Quantum Max Cut on a bipartite graph with 6 vertices and 6 edges, with weights

On 6 qubits, hᵢⱼ = (1 − SWAPᵢⱼ)/2 projects on a singlet. Bound the top eigenvalue λ of Σ w hᵢⱼ over the 6 edges:
w = 3 on 1–2
w = 1 on 2–3, 3–4, 3–6, 4–5, 5–6

Bounds are rounded outwards (lower ones down, upper ones up). Percentages come from the printed bounds, and the share of λ that the matching achieves is rounded down.

Any state's score bounds λ from below. A maximum cut, {1,3,5} | {2,4,6}, takes every edge, and scores 8/2 as a product state. Singlets on the matching 1–2, 3–4, 5–6 leave 1/4 on the other edges, and score 5 + 3/4 = 5.75.

From above, a star of d edges has Σh ≤ (d+1)/2, so the positive parts of 2⟨h⟩ − 1 form a fractional matching. Its dual, yᵢ + yⱼ ≥ w with y = 3 on {1} and 1 on {3,5} (0 elsewhere), gives λ ≤ (8 + 5)/2 = 6.5.

Squares of Hermitian operators are nonnegative, and expand by h² = h and {hᵢⱼ, hᵢₖ} = (hᵢⱼ + hᵢₖ − hⱼₖ)/2. Images are under (4 6).
  (9 − 8h₁₂ − 2h₂₃)² = 81 − 72h₁₂ − 24h₂₃ − 8h₁₃, weight 1
  (3 − 2(h₃₄ + h₄₅))² = 9 − 6(h₃₄ + h₄₅) − 2h₃₅, weight 4, 2 images
The weighted sum is ≥ 0, with constant 81 + 2×4×9 = 153. Dropping non-edges, each coefficient of −h should reach 24w:
  1–2: 72
  2–3: 24
  3–4, 3–6: 4×6 = 24
  4–5, 5–6: 4×6 = 24
So λ ≤ 153/24 = 6.375.

Diagonalization certifies 6.29886 ≤ λ ≤ 6.29887. Measured from the lower end, the stars are 3.2% off and these squares 1.2%. At level k of a hierarchy, a semidefinite program finds the best sum of squares of degree-k polynomials in Paulis or swaps:
  Pauli level 1 (11 moments): λ ≤ 8.0001, 27% off
  swap level 1 (38 moments): λ ≤ 6.29887, <0.001% off
  Pauli level 2 (38 moments): λ ≤ 6.29887, <0.001% off
  swap level 2 (47 moments, 0.1 s): λ ≤ 6.29887, <0.001% off

Total spin 3 scores 0. For each lower total spin S, the top eigenvalue, and its bound from swap level 1 with ⟨hS²⟩ = S(S+1)⟨h⟩ imposed:
  S = 2, irrep [5,1], dimension 6 − 1 = 5: x/2 ≈ 3.362, where x⁴ − 14x³ + 63x² − 100x + 36 = 0; bound 3.362
  S = 1, irrep [4,2], dimension 15 − 6 = 9: 5.317; bound 5.322
  S = 0, irrep [3,3], dimension 20 − 15 = 5: x/2 ≈ 6.299, where x³ − 20x² + 105x − 148 = 0; bound 6.299
Only S = 0 has a bound reaching λ.

By the printed squares alone, the matching achieves 5.75/6.375 ≥ 90.1% of λ.